Positive kernels for the spin-½ chain with Heisenberg couplings 1/r² and short-range Heisenberg bonds

Each site n ∈ ℤ has a spin Sₙ of length ½ (ħ = 1), and

H = Σₙ Σᵣ J(r) Sₙ·Sₙ₊ᵣ + Σₙ [−0.5 Sₙ·Sₙ₊₁],

with J(r) = 1/r² for every r ≥ 1. Bound the ground-state energy per site, e, with no cut-off on the range.

Bounds are rounded outwards (lower ones down, upper ones up), and each term of a lower bound, such as the self-energy, is rounded down. Gaps and percentages come from the printed numbers.

For a block of ℓ adjacent spins with total spin T, let Q(ℓ) = T² ≥ 0. Summed over positions, it holds each pair at distance r < ℓ with weight 2(ℓ − r), and each Sₙ² with weight ℓ. Since J = 1, 1/4, 1/9, 1/16, 1/25, 1/36, … is convex, the numbers a(ℓ) = [J(ℓ − 1) − 2J(ℓ) + J(ℓ + 1)]/2 are positive: a(4) = 47/3600, a(5) = 37/7200, a(6) ≈ 0.00243, a(7) ≈ 0.00129, …. Per site, the sum of a(ℓ)Q(ℓ) over ℓ ≥ 4 is ½G(0) Sₙ² + Σᵣ G(r) Sₙ·Sₙ₊ᵣ, where G equals J for r ≥ 3 and continues inwards along a straight line, G(2) = 23/144, G(1) = 5/24 and G(0) = 37/144. G is called a positive kernel because this operator is nonnegative. Odd blocks have half-integer spin and Q ≥ 3/4, so it is even at least (3/4)[a(5) + a(7) + …] ≥ 0.0055.

Taking that operator out of H leaves J − G = 19/24 at r = 1 and 13/144 at r = 2, the short-range terms, and the self-energy −(37/288) Sₙ² = −37/384. Apart from that constant, this is the sum of the translates of

K = (7/48) (S₁·S₂ + S₂·S₃) + (13/144) S₁·S₃,

and so at least K's lowest level per site. The sectors of K begin at −71/576 ≈ −0.1233 for total spin ½ (2 multiplets) and 55/576 ≈ 0.095 for 3/2 (1). So e ≥ −0.1233 − 0.0964 + 0.0055 = −0.2142.

A matrix-product state of bond dimension 24, with blocks of over 49 spins bounded piecewise by Cauchy–Schwarz, gives e ≤ −0.1914. It has ⟨Q(4)⟩ = 0.74, ⟨Q(5)⟩ = 0.81, ⟨Q(6)⟩ = 0.79, ⟨Q(7)⟩ = 0.83 and ⟨Q(12)⟩ = 0.85. Its Σ a(ℓ)[⟨Q(ℓ)⟩ − min Q(ℓ)] over 4 ≤ ℓ ≤ 49 is 0.0133, which is 58% of the gap from −0.1914 down to −0.2142.

Using only blocks with ℓ ≥ 6 gives G(0), …, G(4) ≈ 0.1011, 0.0889, 0.0767, 0.0644, 0.0522, so J − G ≈ 0.9111, 0.1733, 0.0467, 0.0103. Sharing each remaining term unevenly among its copies on five spins gives

K = 0.08 S₁·S₂ + 0.12555 S₂·S₃ + 0.12555 S₃·S₄ + 0.08 S₄·S₅ + 0.06 S₁·S₃ + 0.0533 S₂·S₄ + 0.06 S₃·S₅ + 0.02335 S₁·S₄ + 0.02335 S₂·S₅ + 0.0103 S₁·S₅.

The sectors of K begin at −0.1657 for total spin ½, −0.086 for 3/2 and 0.16035 for 5/2. So e ≥ −0.1657 − 0.0380 (self-energy) + 0.0016 (odd blocks) − 0.0001 (rounding of the couplings) = −0.2022.

Below, couplings that fit in a cluster are bounded by minimizing over density matrices with equal left and right marginals. The longer ones are each set to their least value, −0.75 J(r), or absorbed in a kernel that equals J at those distances. It is the straight line, or an optimized one that may hold any squares of weighted sums of 25 adjacent spins and reweight the odd blocks. A gap is the distance to −0.1914 as a fraction of |e| ≈ 0.1914.

spins | ΣJ beyond the cluster | bond by bond | gap | straight line | gap | optimized | gap | its time
3 | 0.39 | −0.484 | 153% | −0.2141 | 12% | −0.213 | 11% | 0.1 s
4 | 0.28 | −0.456 | 138% | −0.2141 | 12% | −0.213 | 11% | 0.1 s
5 | 0.22 | −0.362 | 89% | −0.202 | 5.5% | −0.20121 | 5.1% | 0.1 s
6 | 0.18 | −0.351 | 83% | −0.202 | 5.5% | −0.20121 | 5.1% | 0.2 s
7 | 0.15 | −0.310 | 62% | −0.1974 | 3.1% | −0.1970 | 2.9% | 0.5 s
8 | 0.13 | −0.304 | 59% | −0.1974 | 3.1% | −0.1970 | 2.9% | 0.3 s
9 | 0.12 | −0.282 | 47% | −0.1952 | 2.0% | −0.1950 | 1.9% | 0.8 s
10 | 0.11 | −0.279 | 46% | −0.1952 | 2.0% | −0.1950 | 1.9% | 6 s

Altogether −0.1950 ≤ e ≤ −0.1914. The lower bound comes from the table's optimized entry for ten spins, by a separate certificate that is not printed. On ten spins the optimized kernel leaves a gap of 0.0036, 24 times smaller than the 0.0876 from bounding far bonds one by one. The kernels there, and the uncertified means of Sₙ·Sₙ₊ᵣ, are:

r | J | straight-line G | optimized G | mean with the optimized G | in the trial state
0 | – | 0.027 | 0.031 | – | –
1 | 1.0 | 0.026 | 0.030 | −0.443 | −0.429
2 | 0.25 | 0.024 | 0.029 | 0.149 | 0.123
3 | 0.11 | 0.022 | 0.027 | −0.123 | −0.089
4 | 0.063 | 0.020 | 0.025 | 0.091 | 0.055
5 | 0.040 | 0.019 | 0.022 | −0.097 | −0.045
6 | 0.028 | 0.017 | 0.020 | 0.091 | 0.032
7 | 0.020 | 0.015 | 0.017 | −0.123 | −0.027
8 | 0.016 | 0.013 | 0.014 | 0.149 | 0.020
9 | 0.012 | 0.012 | 0.012 | −0.443 | −0.018